Which operators carry a lower bound: the π and unpaired electrons of the radical B1=[C]C1

The radical C₂H₂B (SMILES B1=[C]C1, with its heavy atoms numbered from the left). Bond lengths in Å: B–C2 1.35. We keep 3 electrons in 4 localized ROHF/cc-pVDZ orbitals of the doublet, and freeze the other 16. Filled in the mean field: 1 = π(B–C2). Half filled: 2 = sp(C2). Empty: 3 = π*(B–C2), 4 = outer π(B–C2). Outer orbitals lie beyond the valence shells.

Let a_p and b_p remove an up and a down electron from orbital p, and E_pq = a_p†a_q + b_p†b_q. Then H = Σ h_pq E_pq + ½ Σ (pq|rs) (E_pq E_rs − δ_qr E_ps) is defined by these rounded integrals, with h_pq = h_qp and (pq|rs) = (qp|rs) = (rs|pq). Any others are set to zero. That can drop small repulsion integrals, apart from their mean field, which we add to h. With that and the rounding, this H is only a model of the active space. Energies are in millihartree.
h11 = −1190, h22 = −1255, h33 = −857, h44 = −399, h13 = 139, h14 = 155, h34 = −31
(11|11) = 444, (11|22) = 410, (11|33) = 424, (11|44) = 369, (22|22) = 552, (22|33) = 397, (22|44) = 366, (33|33) = 446, (33|44) = 355, (44|44) = 343
(12|12) = 21, (13|13) = 113, (14|14) = 56, (23|23) = 25, (24|24) = 11, (34|34) = 51
(11|13) = −46, (11|14) = −77, (11|34) = 23, (22|13) = −102, (22|14) = −80, (22|34) = 50, (33|13) = −6, (33|14) = −88, (33|34) = 5, (44|13) = −48, (44|14) = −47, (44|34) = 20
(12|23) = −18, (12|24) = −6, (13|14) = 16, (13|34) = −62, (14|34) = −16, (23|24) = 4

E₀ is the lowest energy of this finite-basis H for 3 electrons with total spin 1/2. ⟨H⟩ is linear in the moments γ_pq = ⟨E_pq⟩ and Γ(pq|rs) = ⟨E_pq E_rs⟩ − δ_qr γ_ps, the spin-free one- and two-electron reduced density matrices (RDMs). As H is real, we can take the state to be real, with γ_pq = γ_qp and Γ(pq|rs) = Γ(rs|pq) = Γ(qp|sr). Minimizing ⟨H⟩ over all values of the moments that meet a chosen set of necessary conditions is a semidefinite program, and gives a lower bound (the variational 2-RDM method, or bootstrap).

Our operators are the excitations E_pq, the triplet excitations M_pq = √6 b_p†a_q, the singlet pairs S_pq = b_q a_p + b_p a_q, the triplet pairs T_pq = √6 a_q a_p, the hole pairs S† and T†, and c_p = √2 a_p and c†. The square roots only clear fractions. Averaging a state over all directions of its spin leaves γ and Γ unchanged, so we always do so, for trial states too. Then γ and Γ determine the averages of our operators' products. Normal ordering gives
⟨E_pq†E_rs⟩ = δ_pr γ_qs + Γ(qp|rs)
⟨M_pq†M_rs⟩ = 3δ_pr γ_qs − Γ(qp|rs) − 2Γ(qs|rp)
⟨S_pq†S_rs⟩ = Γ(pr|qs) + Γ(ps|qr)
⟨T_pq†T_rs⟩ = Γ(pr|qs) − Γ(ps|qr)
For holes, add 2δ_pq w_rs + 2δ_rs w_pq − δ_ps w_rq − δ_rq w_ps to each Γ(pq|rs), where w = δ − γ.

The N-representability conditions that we impose are:
- Sum rules, two for the number of electrons and one for the total spin: R = Σ γ_pp − 3, R_pq = Σ_r Γ(pq|rr) − 2γ_pq and V = Σ Γ(pq|qp) are zero.
- Box bounds: 0 ≤ γ_pp ≤ 2, 0 ≤ Γ(pp|qq) ≤ 4, and any other γ is within ±1 and Γ within ±2.
- ⟨A†A⟩ ≥ 0 for each single operator A above.
- The square O†O has ⟨O†O⟩ ≥ 0 for every real combination O of the operators in a chosen basis, so that their moment matrix ⟨A†B⟩ is positive semidefinite. It has a block for each type of operator, and the constant 1 counts as type E. Complete blocks give the P (S, T), Q (S†, T†) and G (E, M) conditions.

This H is small enough to diagonalize, so we do that first. To make a trial state, we take the main kets of the exact lowest state, and optimize and round their amplitudes. This trial state, which we don't normalize, gives an upper bound. In its kets, pq creates the singlet pair a_p†b_q† + a_q†b_p†, pp creates a_p†b_p†, and a lone p creates a_p†.
ψ = 100|11 2⟩ − 18|33 2⟩ − 8|23 1⟩ − 3|44 2⟩ − 2|13 2⟩ − 2|14 2⟩
Its energy is U ≈ −2415.979, and its correlation energy, counted from its first ket, is 24. The orbitals hold 1.93, 1.00, 0.07 and 0.00 electrons. By the gap we mean U minus the lower bound, and by a gain or loss a rise or fall of the lower bound. We also use E₀ to judge our progress and decide when to stop.

We start with all 73 operators in the basis. The bound is then −2417.295, and the gap is 1.316. Adding the T1 and T2 conditions as well, ⟨O†O + OO†⟩ ≥ 0 for every cubic O, would leave 0.303. The question is which of our operators the bound needs, if we let the gap grow to a limit of about 7.2. Choices are made before rounding, and ties or very near ties are broken arbitrarily. Gains, losses and computed bounds follow from the rounded gaps, so a very small gain or loss shows as zero. Moments, matrix entries, weights and other diagnostics are each rounded from unrounded values, so they can disagree in the last digits, or show as zero when small. Numbers are computed in floating point unless they are called proved. Proved bounds are rounded outwards, and the windows between them come from the printed numbers, as do percentages. By the minimizer we mean the optimal moments, taken near their analytic centre if they aren't unique.

Leaving aside the smallest blocks:
block | operators | gap without it | gap with no other block
E | 17 | 1.462 | 28.91
M | 16 | 4.61 | 60.1
S | 10 | 5.38 | 587
S† | 10 | 2.985 | 890
T | 6 | 1.320 | 2306
T† | 6 | 1.316 | 2271

The dual solution is a certificate: it writes ⟨H⟩ as the bound plus nonnegative terms, such as weighted squares. A term's slack is its value in ψ, so the slacks add up to the gap and show where the bound, or ψ, falls short. In a tight certificate, an operator's square can therefore have a large weight only if the operator nearly annihilates ψ. A certificate's split into squares isn't unique, so squares that we quote in different places can come from different splits.

These are some of the certificate's main squares:
weight | operator | slack
207 | S13 − 0.19 S34 + 0.13 S33 + 0.08 S14 + … | 0.01
146 | S14 − 0.73 S44 + 0.24 S34 − 0.16 S33 + … | 0.01
127 | M14 − 0.6 M44 + 0.13 M13 + 0.1 M33 + … | 0.24
97 | M13 + 0.3 M44 − 0.17 M31 − 0.16 M11 + … | 0.78
54 | E14 + 0.6 E11 + 0.6 E33 − 1.17 + … | 0.03
7.4 | S22 + 0.75 S33 + 0.19 S34 + 0.14 S11 | 0.0002
Since S13 takes an electron from the nearly empty π*(B–C2), it nearly annihilates ψ, and its square averages to only 0.0015 there.
Since S14 takes an electron from the nearly empty outer π(B–C2), it nearly annihilates ψ, and its square averages to only 0.0015 there.
To see why M13 and M31 go together, note that M13|33 2⟩ = −M31|11 2⟩. These kets have amplitudes −18 and 100 in ψ, so they cancel in M13 − 0.18 M31. Its square averages to 0.019 in ψ, against 0.20 for M13 alone.

We first remove the whole of blocks T, T†, c and c†, which leaves a gap of 1.320. We then try removing each operator in turn, and drop E12, E21, E22, E23, E24, E32, E42, E43, M12, M21, M23, M24, M32, M42, S12†, S13†, S14†, S23†, S24†, S34† and S44†, which add little. That leaves a gap of 1.331. From here we remove one operator at a time. Removing an operator is like adding an infinite ε to its diagonal entry in the moment matrix. As ε grows, the bound falls at the rate Z, the operator's diagonal entry in the certificate's Gram matrix. But Z shrinks as other operators take over, at first over the range r = −Z/(dZ/dε). So Zr is a rough guide to the loss. It is usually too low, and far too low if the others can't take over fully. One extra solve gives Z and r for every operator, from the interior-point solver's Hessian on the central path at a barrier weight of gap/200. The first time, we try every removal by solving again. After that we try the four with the least Zr, five at random, and those that lost least when last tried. We take the one that loses least, and the tables show it with a random sample of the others that we tried.

With 32 operators left, the gap is 1.331. We try 32 removals, and show 7.
operator | Z | r | Zr | loss
E11 | 18 | 0.010 | 0.18 | 0.336
E34 | 5.6 | 0.0023 | 0.013 | 0.017
E41 | 0.082 | 0.52 | 0.043 | 0.086
M44 | 56 | 0.0032 | 0.18 | 0.180
S14 | 125 | 0.0012 | 0.15 | 24.15
S11† | 1.3 | 0.035 | 0.046 | 4.38
S22† | 19 | 0.0049 | 0.093 | 4.55
We remove E34, which moves an electron from outer π(B–C2) to π*(B–C2).

With 31 operators left, the gap is 1.348. We try 11 removals, and show 5.
operator | Z | r | Zr | loss
E41 | 0.095 | 0.61 | 0.058 | 0.115
E44 | 11 | 0.0030 | 0.033 | 0.055
S13 | 192 | 0.052 | 10 | 73.1
S24 | 8.0 | 0.0036 | 0.029 | 0.113
S11† | 1.3 | 0.037 | 0.048 | 4.40
We remove E44, which counts the electrons in outer π(B–C2).

With 30 operators left, the gap is 1.403. We try 10 removals, and show 6.
operator | Z | r | Zr | loss
M34 | 24 | 0.0067 | 0.16 | 0.367
M44 | 53 | 0.0042 | 0.22 | 0.387
S12 | 0.36 | 0.38 | 0.14 | 0.151
S24 | 8.7 | 0.0029 | 0.025 | 0.116
S11† | 1.4 | 0.029 | 0.041 | 4.36
S33† | 0.054 | 0.69 | 0.037 | 0.091
We remove S33†, which puts a singlet pair into π*(B–C2).
The new minimizer has Γ(12|12) = −0.009 (0.000 in ψ; coefficient 21 in ⟨H⟩, counting every term with this moment) and Γ(11|11) = 1.905 (1.915 in ψ). For A = S22†, B = S11† and C = S33†,
⟨A†A⟩ = 4 − 4γ22 + 2Γ(22|22) = 0.003
⟨A†B⟩ = 2Γ(12|12) = −0.019, ⟨B†B⟩ = 4 − 4γ11 + 2Γ(11|11) = 0.138
⟨A†C⟩ = 2Γ(23|23) = −0.01, ⟨B†C⟩ = 2Γ(13|13) = −0.69, ⟨C†C⟩ = 4 − 4γ33 + 2Γ(33|33) = 3.84
So O = A + 0.8B + 0.14C has ⟨O†O⟩ = −0.021, against 0.0024 in ψ.

With 29 operators left, the gap is 1.494. We try 9 removals, and show 7.
operator | Z | r | Zr | loss
1 | 45 | 0.0034 | 0.15 | 0.287
E14 | 78 | 0.0019 | 0.15 | 0.371
E41 | 0.087 | 0.66 | 0.057 | 0.112
M43 | 0.90 | 0.12 | 0.11 | 0.183
S23 | 7.9 | 0.046 | 0.36 | 0.186
S24 | 8.8 | 0.0028 | 0.025 | 0.113
S22† | 25 | 0.041 | 1.0 | 4.43
We remove E41, which moves an electron from π(B–C2) to outer π(B–C2).

With 28 operators left, the gap is 1.606. We try 10 removals, and show 9.
operator | Z | r | Zr | loss
1 | 57 | 0.0040 | 0.23 | 0.263
E11 | 15 | 0.016 | 0.24 | 0.264
M13 | 91 | 0.53 | 48 | 5.31
M33 | 7.7 | 0.074 | 0.57 | 0.208
M44 | 58 | 0.0042 | 0.24 | 0.403
S12 | 0.38 | 0.39 | 0.15 | 0.181
S24 | 10 | 0.0026 | 0.026 | 0.100
S34 | 41 | 0.0026 | 0.11 | 16.35
S44 | 92 | 0.0029 | 0.27 | 23.33
We remove S24, which takes a singlet pair from sp(C2) and outer π(B–C2). That makes M41 matter more: its loss rises from 0.565 to 0.790.
The new minimizer has Γ(23|42) = −0.021 (−0.002 in ψ; coefficient 8 in ⟨H⟩) and Γ(12|23) = 0.18 (0.12 in ψ; coefficient −36 in ⟨H⟩). For A = S23, B = S24 and C = S12,
⟨A†A⟩ = Γ(22|33) + Γ(23|32) = 0.046
⟨A†B⟩ = Γ(22|34) + Γ(23|42) = −0.021, ⟨B†B⟩ = Γ(22|44) + Γ(24|42) = 0
⟨A†C⟩ = Γ(12|23) + Γ(13|22) = 0.21, ⟨B†C⟩ = Γ(12|24) + Γ(14|22) = 0.00, ⟨C†C⟩ = Γ(11|22) + Γ(12|21) = 0.96
So O = A + B − 0.2C has ⟨O†O⟩ = −0.042, against 0.031 in ψ.

With 27 operators left, the gap is 1.706. We try 12 removals, and show 6.
operator | Z | r | Zr | loss
E31 | 0.44 | 0.48 | 0.21 | 0.343
M13 | 89 | 0.46 | 41 | 5.41
M34 | 27 | 0.0054 | 0.15 | 1.161
S12 | 0.32 | 0.32 | 0.10 | 0.096
S23 | 6.1 | 0.039 | 0.24 | 0.096
S34 | 24 | 0.0040 | 0.10 | 16.30
We remove S12, which takes a singlet pair from π(B–C2) and sp(C2). That makes the constant matter more: its loss rises from 0.259 to 0.838.
The new minimizer has Γ(23|32) = −0.067 (−0.02 in ψ; coefficient 25 in ⟨H⟩), Γ(12|23) = 0.18 (0.12 in ψ; coefficient −36 in ⟨H⟩), Γ(11|22) = 1.92, Γ(12|21) = −0.92, Γ(13|22) = 0.03 and Γ(22|33) = 0.077. For O = S23 − 0.2 S12,
⟨O†O⟩ = [Γ(22|33) + Γ(23|32)] + 0.04[Γ(11|22) + Γ(12|21)] − 0.4[Γ(12|23) + Γ(13|22)] = 0.010 + 0.040 − 0.084 = −0.034, against 0.028 in ψ.

Next we remove S23, which leaves a gap of 1.802.

With 25 operators left, the gap is 1.802. We try 9 removals, and show 6.
operator | Z | r | Zr | loss
E14 | 41 | 0.0060 | 0.25 | 0.538
E31 | 0.57 | 0.61 | 0.35 | 0.651
M31 | 2.8 | 12 | 34 | 11.45
M43 | 1.4 | 0.15 | 0.21 | 0.417
M44 | 46 | 0.0050 | 0.23 | 0.456
S22† | 23 | 0.050 | 1.2 | 4.73
We remove M43, which moves an electron from π*(B–C2) to outer π(B–C2) and flips its spin. That makes S33 matter more: its loss rises from 52.8 to 154.8.
The new minimizer has Γ(13|41) = −0.009 (−0.001 in ψ; coefficient 32 in ⟨H⟩) and Γ(23|42) = −0.05 (0.00 in ψ; coefficient 8 in ⟨H⟩). For A = M34, B = M11, C = M43 and D = M22,
⟨A†A⟩ = 3γ44 − 2Γ(33|44) − Γ(34|43) = 0.0082
⟨A†B⟩ = −Γ(11|34) − 2Γ(13|41) = 0.0099, ⟨B†B⟩ = 3γ11 − 3Γ(11|11) = 0.027
⟨A†C⟩ = −3Γ(34|34) = −0.036, ⟨B†C⟩ = −Γ(11|34) − 2Γ(13|41) = 0.010, ⟨C†C⟩ = 3γ33 − 2Γ(33|44) − Γ(34|43) = 0.23
⟨A†D⟩ = −Γ(22|34) − 2Γ(23|42) = 0.099, ⟨B†D⟩ = −Γ(11|22) − 2Γ(12|21) = −0.02, ⟨C†D⟩ = −Γ(22|34) − 2Γ(23|42) = 0.10, ⟨D†D⟩ = 3γ22 − 3Γ(22|22) = 2.98
So O = A − 0.4B + 0.2C − 0.04D has ⟨O†O⟩ = −0.0076, against 0.011 in ψ.

With 24 operators left, the gap is 2.219. We try 14 removals, and show 6.
operator | Z | r | Zr | loss
E13 | 17 | 0.040 | 0.68 | 1.99
E31 | 0.73 | 0.60 | 0.44 | 0.82
M13 | 88 | 0.52 | 46 | 69.2
M41 | 0.28 | 3.9 | 1.1 | 1.02
M44 | 45 | 0.0053 | 0.24 | 0.492
S34 | 42 | 0.0041 | 0.17 | 16.68
We remove M44, which flips the spin in outer π(B–C2). That makes the constant matter more: its loss rises from 1.33 to 1.84.
The new minimizer has Γ(14|43) = 0.010 (0.000 in ψ; coefficient −32 in ⟨H⟩) and Γ(12|23) = 0.20 (0.12 in ψ; coefficient −36 in ⟨H⟩). For A = M44, B = M13, C = M31 and D = M22,
⟨A†A⟩ = 3γ44 − 3Γ(44|44) = 0
⟨A†B⟩ = −Γ(13|44) − 2Γ(14|43) = −0.0136, ⟨B†B⟩ = 3γ33 − 2Γ(11|33) − Γ(13|31) = 0.231
⟨A†C⟩ = −Γ(13|44) − 2Γ(14|43) = −0.014, ⟨B†C⟩ = −3Γ(13|13) = 1.030, ⟨C†C⟩ = 3γ11 − 2Γ(11|33) − Γ(13|31) = 5.73
⟨A†D⟩ = −Γ(22|44) − 2Γ(24|42) = −0.008, ⟨B†D⟩ = −2Γ(12|23) − Γ(13|22) = −0.441, ⟨C†D⟩ = −2Γ(12|23) − Γ(13|22) = −0.44, ⟨D†D⟩ = 3γ22 − 3Γ(22|22) = 2.98
So O = A + 0.9B − 0.15C + 0.1D has ⟨O†O⟩ = −0.020, against 0.0078 in ψ.

With 23 operators left, the gap is 2.711. We try 11 removals, and show 7.
operator | Z | r | Zr | loss
E14 | 47 | 0.013 | 0.61 | 1.81
E31 | 0.65 | 0.67 | 0.44 | 0.79
E33 | 30 | 0.041 | 1.2 | 2.02
M33 | 16 | 0.11 | 1.8 | 0.91
M41 | 0.36 | 17 | 6.1 | 3.93
S13 | 158 | 0.016 | 2.5 | 73.7
S11† | 0.82 | 0.70 | 0.57 | 4.84
We remove E31, which moves an electron from π(B–C2) to π*(B–C2).
The new minimizer has Γ(13|41) = −0.020 (−0.001 in ψ; coefficient 32 in ⟨H⟩) and Γ(13|31) = −0.027 (−0.008 in ψ; coefficient 113 in ⟨H⟩). For A = E13, B = E14 and C = E31,
⟨A†A⟩ = γ33 + Γ(13|31) = 0.065
⟨A†B⟩ = γ34 + Γ(13|41) = −0.009, ⟨B†B⟩ = γ44 + Γ(14|41) = 0.009
⟨A†C⟩ = Γ(13|13) = −0.346, ⟨B†C⟩ = Γ(13|14) = −0.029, ⟨C†C⟩ = γ11 + Γ(13|31) = 1.86
So O = A + 0.8B + 0.2C has ⟨O†O⟩ = −0.017, against 0.0020 in ψ.

With 22 operators left, the gap is 3.50. We try 12 removals, and show 6.
operator | Z | r | Zr | loss
E14 | 51 | 0.014 | 0.71 | 1.79
M31 | 2.8 | 14 | 39 | 14.92
M33 | 15 | 0.15 | 2.3 | 1.22
M41 | 0.39 | 14 | 5.5 | 4.14
S44 | 26 | 0.020 | 0.52 | 357
S22† | 20 | 0.025 | 0.50 | 4.72
We remove M33, which flips the spin in π*(B–C2). That makes E11 matter more: its loss rises from 1.55 to 5.28.
The new minimizer has Γ(33|33) = 0.109 (0.06 in ψ), Γ(33|34) = 0.019 (0.000 in ψ; coefficient 10 in ⟨H⟩), γ34 = −0.014 (−0.001 in ψ; coefficient −62 in ⟨H⟩), γ33 = 0.109, γ44 = 0.012, Γ(33|44) = 0.00 and Γ(34|43) = 0.00. For O = M33 + 0.9 M34,
⟨O†O⟩ = [3γ33 − 3Γ(33|33)] + 0.81[3γ44 − 2Γ(33|44) − Γ(34|43)] + 1.8[3γ34 − 3Γ(33|34)] = 0.000 + 0.029 − 0.178 = −0.149, against 0.032 in ψ.

With 21 operators left, the gap is 4.72. We try 15 removals, and show 6.
operator | Z | r | Zr | loss
1 | 142 | 0.040 | 5.7 | 4.93
E11 | 39 | 0.14 | 5.5 | 5.28
E13 | 6.4 | 0.092 | 0.59 | 2.00
E33 | 42 | 0.15 | 6.3 | 157.4
M22 | 1.7 | 48 | 82 | 108.6
S11† | 3.0 | 0.041 | 0.12 | 5.27
We remove E13, which moves an electron from π*(B–C2) to π(B–C2). That makes M11 matter more: its loss rises from 7.62 to 168.1.
The new minimizer has Γ(13|41) = −0.057 (0.00 in ψ; coefficient 32 in ⟨H⟩), Γ(14|33) = −0.057 (0.00 in ψ; coefficient −176 in ⟨H⟩), γ33 = 0.138, γ34 = −0.002, γ44 = 0.018, Γ(13|31) = −0.063, Γ(13|33) = −0.02, Γ(14|41) = 0.003 and Γ(33|33) = 0.14. For O = E14 + 0.6 E13 + 0.2 E33,
⟨O†O⟩ = [γ44 + Γ(14|41)] + 0.36[γ33 + Γ(13|31)] + 0.04[γ33 + Γ(33|33)] + 1.2[γ34 + Γ(13|41)] + 0.4Γ(14|33) + 0.24Γ(13|33) = 0.021 + 0.027 + 0.011 − 0.071 − 0.023 − 0.005 = −0.040, against 0.028 in ψ.

Every removal that we try now would take the gap past our limit, so we stop. A check of all the removals shows that the cheapest, of the constant, would raise it to 11.19. We end with these 20 operators, for which the bound is −2422.70 and the gap is 6.72:
Block E: 1, E11, E14, E33
Block M: M11, M13, M14, M22, M31, M34, M41
Block S: all but S12, S23 and S24
Block S†: S11†, S22†

Losses don't add. Two operators that can stand in for each other lose more together than the sum, and two that need each other lose less. We try a random 40 of the 115 pairs that share an orbital or a block. These are the three that lose most relative to the sum, the two that lose least, and three more at random:
A | B | without A | without B | without both
1 | E11 | 4.47 | 4.93 | 4.94
E14 | E33 | 155.4 | 155.4 | 155.4
E33 | M34 | 155.4 | 333 | 536
M13 | S11 | 295 | 22.58 | 500
M31 | S11 | 25.2 | 22.58 | 206.3
M41 | S11 | 5.67 | 22.58 | 132.0
S11 | S11† | 22.58 | 4.66 | 64.6
S14 | S34 | 298 | 534 | 681

For comparison, a greedy search upwards from an empty basis picks these, with the gap after each: E13, E14, E34 and E43 → 1564; E22 → 1247; E33 → 959; E31 → 667; E44 → 528; E41 → 401; E12, E23 and E32 → 220.7; E24 → 165.4; E21 → 106.1; the constant → 50.7; E42 → 28.91; M13 and M31 → 17.55; T13 and T14 → 15.01.

For a proof in whole numbers, we take the conditions that we chose, and leave out operators or split blocks wherever that loses little. We then search for whole numbers near their sum-of-squares certificate for 20⟨H⟩, by lattice reduction and simulated annealing, having found nothing good enough for 2⟨H⟩, 4⟨H⟩ or 10⟨H⟩. Each Gram matrix Z below is given by its lower triangle. It is positive semidefinite, since in Gaussian elimination every pivot is positive, and so Σ Z_AB ⟨A†B⟩ ≥ 0.

E14: 1776
1: −1638 1598
E33: 988 −945 563
E11: 884 −860 509 463
Pivots: 1776, 87, 0.30, 0.09

M14: 1971
M13: 433 1616
M34: −1220 220 1373
M11: 290 −313 −375 150
M31: −96 −300 −32 55 56
M22: 70 221 −40 −30 −41 39
M41: −126 −60 76 −12 12 −10 9
Pivots: 1971, 1521, 461, 2.0, 0.13, 0.03, 0.08

S13: 3632
S14: 15 2765
S34: −1272 −1540 2093
S33: 870 −290 −430 606
S44: −46 300 −280 255 548
S22: −180 −60 40 125 55 124
S11: 83 −25 −74 115 91 33 27
Pivots: 3632, 2765, 796, 262, 253, 4.5, 0.06

S22†: 443
S11†: 72 218
Pivots: 443, 206

Single squares, with |O|² = O†O: 227|M44|² + 284|M33|² + 200|S23|² + 80|T24|² + 1741|T14|²
Sum rules: −14739 R + 3787 R11 − 3720 R13 − 3080 R14 + 4353 R22 + 3387 R33 + 1920 R34 + 2865 R44 + 150 V
Subtract the averages of all these from 20⟨H⟩. For example, these coefficients of 20⟨H⟩ split as follows:
γ13: 5560 = −1878 (M) + 7440 (sum rules) − 2 (remainder)
γ14: 6200 = −1508 (E) + 1548 (M) + 6160 (sum rules)
Γ(11|13): −1840 = 1548 (M) + 332 (S) − 3720 (sum rules)
Γ(11|14): −3080 = 1768 (E) − 1668 (M) − 100 (S) − 3080 (sum rules)
Γ(12|21): 420 = 120 (M) + 300 (sum rules)
Γ(12|23): −720 = −720 (M)
Γ(13|13): 2260 = 1800 (M) + 460 (S)
Γ(13|22): −4080 = −360 (M) − 3720 (sum rules)
Γ(14|22): −3200 = −120 (M) − 3080 (sum rules)
The remainder is −48459 − 3γ11 − 2γ13 + 2γ34 + 182Γ(11|44) + 22Γ(22|44) + 1501Γ(33|44), which by the box bounds is at least −48469.
So E₀ ≥ −48469/20. The computed bound was −2422.70, so this shorter proof gives up 0.75.

With the trial state, we have proved −2423.45 ≤ E₀ ≤ −2415.97, a window of 7.48, or 31% of ψ's correlation energy. Our earlier diagonalization gave E₀ ≈ −2416.28, so the lower bound is off by 7.17 and the upper by 0.31.